Exactly solvable pieces for the spin-3/2 Heisenberg model on the simplex-decorated hyperoctagon lattice, J = (1, 1)

Spins 3/2 sit on the infinite hyperoctagon lattice with every site replaced by a fully connected group of sites, one for each of its bonds. Its 3D cell has twelve sites (A1 to A12), and A11(0,0,1) is A11 shifted by (0,0,1) cells. Each cell's 18 bonds form two symmetry classes:
class 1, J₁ = 1: A1–A9, A1–A11, A2–A3, A2–A4, A3–A4, A5–A7, A5–A8, A6–A10, A6–A12, A7–A8, A9–A11, A10–A12 (making triangles)
class 2, J₂ = 1: A1–A2, A3–A5, A4–A6, A7–A11(0,0,1), A8–A10(−1,0,0), A9–A12(0,1,0) (making dimers)
H = Σ J Sᵢ·Sⱼ counts each bond once, with ħ = 1. Bound the ground-state energy per site, e.

Decimal bounds are rounded outwards (lower ones down, upper ones up). Gaps and percentages come from the printed numbers.

Let cₖ be the mean of ⟨S·S⟩ over class k. The classes have 1 and 1/2 bonds per site, so e = c₁ + (1/2)c₂. An operator inequality on a small piece, averaged over its symmetry copies, constrains c₁ and c₂ in any state. Minimizing e under such constraints gives a lower bound. A piece's sites are numbered as listed, and a sum of spins shares its letter with its quantum number.

Single bonds allow −15/4 ≤ c₁, c₂ ≤ 9/4, so e ≥ −45/8, with the optimum c = (−15/4, −15/4).

Stars.
(a) On the three-arm star {A1, A2, A9, A11}, K = S₂+S₃+S₄ and T = S₁+K give S₁·K = (1/2)T(T+1) − (1/2)K(K+1) − 15/8, with minimum −33/4 at (K, T) = (9/2, 3) (next −27/4 at (7/2, 2), then −21/4 at (5/2, 1)). Its bonds 1–3, 1–4 (class 1) and 1–2 (class 2) give 2c₁ + c₂ ≥ −33/4, which the last optimum's −45/4 violates.
By (a), e = (1/2)(2c₁ + c₂) ≥ −33/8, now at c = (−9/4, −15/4).

Simplices.
(b) On the triangle {A1, A9, A11}, T = S₁+S₂+S₃ gives S₁·S₂ + S₁·S₃ + S₂·S₃ = (1/2)T(T+1) − 45/8, with minimum −21/4 at T = 1/2 (next −15/4 at 3/2, then −5/4 at 5/2). Its three bonds of class 1 give 3c₁ ≥ −21/4, which the last optimum's −27/4 violates.
By c₂ ≥ −15/4 and (b), e = (1/2)c₂ + (1/3)(3c₁) ≥ −15/8 − 7/4 = −29/8, now at c = (−7/4, −15/4).

Pieces with weighted inner bonds.
(c) On the tailed triangle {A1, A2, A9, A11}, K = S₃+S₄, L = S₂+K and T = S₁+L give 4S₁·L + 3S₃·S₄ = 2T(T+1) − 2L(L+1) + (3/2)K(K+1) − 75/4, with minimum −117/4 at (K, L, T) = (1, 5/2, 1) and (2, 7/2, 2) (next −105/4 at (0, 3/2, 0) and (3, 9/2, 3)). Its bonds 1–3, 1–4, 3–4 (class 1) and 1–2 (class 2), counted with their weights, give 11c₁ + 4c₂ ≥ −117/4, which the last optimum's −137/4 violates.
By c₂ ≥ −15/4 and (c), e = (3/22)c₂ + (1/11)(11c₁ + 4c₂) ≥ −45/88 − 117/44 = −279/88, now at c = (−57/44, −15/4).

Trial states give upper bounds.
Point the spins in a plane, with A1 at 0°, A2 at 180°, A3 at 60°, A4 at 300°, A5 at 240°, A6 at 120°, A7 at 0°, A8 at 120°, A9 at 120°, A10 at 0°, A11 at 240°, A12 at 240°, and turn them by 60°, 60° and 300° per cell along the three axes. Then c₁ = (9/4)cos 120° and c₂ = (9/4)cos 180°, so e ≤ −9/4 = −2.25.
Put A2, A5, A6, A9, A10 and A11 down and A1, A3, A4, A7, A8 and A12 up in every cell. Then 8 of 12 and 6 of 6 bonds are antiparallel, so c = (−3/4, −9/4) and e ≤ −15/8 = −1.875.
On each antiparallel bond, with i up and j down, now apply exp(−2iθ SˣᵢSʸⱼ), and write s = sin θ, u = cos θ. These gates commute, and a partner of spin S shortens a site's mean spin by u^(2S). Summing 2S over a site's partners gives m = 9 (A1, A2, A5, A12) and 6 (A3, A4, A6, A7, A8, A9, A10, A11). With g = uᵐ⁻¹, a gated bond's ⟨S·S⟩ is multiplied by gᵢgⱼ + s(gᵢ + gⱼ), and any other's by u^(2S) for each partner that its ends don't share:
  c₁ = (3/4)u⁶ − (3/2)u¹³ − (3/2)su⁵ − (3/2)su⁸
  c₂ = −(9/8)u¹⁰ − (3/4)u¹³ − (3/8)u¹⁶ − 3su⁵ − (3/2)su⁸
At s = 0.16, c ≈ (−1.0147, −2.5928) and e ≤ −2.3111.
Or isolate the two-arm stars {A2, A1, A4}, {A5, A3, A7}, {A10, A6, A8(1,0,0)} and {A9, A11, A12(0,1,0)}, repeated in every cell. Rotation-averaged ground states make all other bonds vanish. On {A2, A1, A4}, K = S₂+S₃ and T = S₁+K give S₁·K = (1/2)T(T+1) − (1/2)K(K+1) − 15/8, with minimum −6 at (K, T) = (3, 3/2). So e ≤ (−4 × 6)/12 = −2.

Each row keeps the pieces above it, except in the last column. Gaps run from the exact fractions above to the −2.3111 of the gated state, relative to its magnitude.
pieces added | inequalities kept for these pieces (the strongest for each left side) | e ≥ | gap | e ≥ from these and single bonds
single bonds | 4 | −5.6250 | 143% | −5.6250
stars | 3 | −4.1250 | 78% | −4.1250
simplices | 1 | −3.6250 | 57% | −3.6250
pieces with weighted inner bonds | 8 | −3.1705 | 37% | −3.1705
Of the inequalities kept in all rows together, nine aren't printed above, as no bound in the table needs them.

So −3.1705 ≤ e ≤ −2.3111. The gated state leaves slack 1.1572 in c₂ ≥ −15/4 and 7.7171 in (c). Multiplied by 3/22 and 1/11, that is 18% and 82% of the gap of 0.8594. With e ≤ −2.3111, the inequalities above force −1.750 ≤ c₁ ≤ −0.436; c₂ ≤ −1.122.

Varying J₂ alone needs no new inequality. The bound is then a broken line:
J₂ | optimal c | e ≥
0 to 8/11 | (−7/4, −5/2) | −7/4 − (5/4)J₂
8/11 to 2 | (−57/44, −15/4) | −57/44 − (15/8)J₂